A biaxial molecular magnet of spin 12 in a field along its easy axis: bounds from sums of squares

A giant spin has the anisotropy D S_z² + E′(S_x² − S_y²), with D = 1 and E′ = −0.3, so that x is its easy axis and z its hard one. The Zeeman field is (30, 0, 0). On the 25 states of S = 12, with [S_x, S_y] = iS_z,
H = −0.3 S_x² + 0.3 S_y² + S_z² − 30 S_x.
Bound the lowest eigenvalue E.

Bounds are rounded outwards (lower ones down, upper ones up). Gaps and percentages come from the printed numbers, unless stated otherwise.

A coherent state along the unit vector n has ⟨S_x²⟩ = 138 n_x² + 6, so ⟨H⟩ = −41.4 n_x² + 41.4 n_y² + 138 n_z² − 360 n_x + 6. At n = (1, 0, 0), E ≤ −395.400. At the unrounded minimum the curvatures of ⟨H⟩/S are 43.80 and 59.90, so harmonic fluctuations would lower its −395.4000 by (√59.90 − √43.80)²/4, to −395.7144 (uncertified). With m the projection on the unrounded best n, the states m = 11 and 10 lie 51.9 and 102 above m = 12, and |⟨12|H|10⟩| ≈ 5.81. Mixing m ≥ 10 gives E ≤ −395.7310 and m ≥ 8 gives E ≤ −395.7338.

Berezin–Lieb. H is an integral over coherent-state projectors, which resolve the identity, of a function found by S_x → 13 n_x and S_x² → 13·13.5 n_x² − 6.5. So E is at least that function's minimum on the sphere. The function is −52.65 n_x² + 52.65 n_y² + 175.5 n_z² − 390 n_x − 6.5. Adding 247.455 (n² − 1) and completing squares, E ≥ −6.5 − 247.455 − 195²/194.805 ≥ −449.151.

Real squares. Adding 1.5 times the Casimir S_x² + S_y² + S_z² = 156 gives H + 234 = 1.2 S_x² + 1.8 S_y² + 2.5 S_z² − 30 S_x. Completing each square, E ≥ −234 − 15²/1.2 ≥ −421.500. Equality would need the sharp values S_x = 12.5, S_y = 0 and S_z = 0, against ΔS_y ΔS_z ≥ |⟨S_x⟩|/2 = 6.25.

Complex squares are positive too, and bring in the commutators:
A = 1.1637 S_x − 13.95775, A†A = 1.35419769 S_x² − 32.48526735 S_x + 194.8187850625,
B = 2.4637 S_z − 2.0845 iS_y, B†B = 4.34514025 S_y² + 6.06981769 S_z² − 5.13558265 S_x.
With 1.4637 times the Casimir,
H + 228.3372 = 1.1637 S_x² + 1.7637 S_y² + 2.4637 S_z² − 30 S_x = A†A/1.1637 + B†B/2.4637 + r S_y² − 13.95775²/1.1637,
where r = 1.7637 − 2.0845²/2.4637 ≈ 3.5×10⁻⁵ > 0. So E ≥ −228.3372 − 13.95775²/1.1637 ≥ −395.751.

Diagonalization gives E ≤ −395.733881, which is about 0.334 below the best coherent state's −395.4000. Gaps are shares of that 0.334. The ground state's unrounded moments give ⟨A†A/1.1637⟩ ≈ 0.016, ⟨B†B/2.4637⟩ ≈ 0.00078 and ⟨r S_y²⟩ ≈ 0.00025. The harmonic estimate is too high by 5.8%. The best sums of squares of polynomials of degree d in the spin give these bounds, beside the (uncertified) moments of their dual solutions. Each row has its own certificate, which isn't printed, so d = 1 can beat the rounded squares above.
d | operators | E ≥ | gap | ⟨S_x²⟩ | ⟨S_y²⟩ | ⟨S_z²⟩ | ⟨S_x⟩ | time
1 | 4 | −395.750186 | 4.9% | 143.84 | 7.09 | 5.07 | 11.99 | 20 ms
2 | 9 | −395.733882 | 0.00030% | 143.85 | 7.03 | 5.11 | 11.99 | 70 ms
exact | – | −395.733882 | – | 143.85 | 7.03 | 5.11 | 11.99 | –

For other spins, with the linear terms multiplied by S/12, the energy, that scale and each method's gap are below. The row S = 12 uses the figures above, and the others unrounded ones.
S | E ≤ | scale | Berezin–Lieb | real squares | d = 1 | d = 2
3 | −23.331 | 0.0814 | 17276% | 7674% | 20% | ≤0.01%
6 | −97.065 | 0.166 | 16408% | 7693% | 9.9% | ≤0.01%
12 | −395.733 | 0.334 | 15993% | 7714% | 4.9% | 0.00030%
24 | −1597.870 | 0.670 | 15799% | 7733% | 2.4% | ≤0.01%
48 | −6421.342 | 1.34 | 15702% | 7742% | 1.2% | ≤0.01%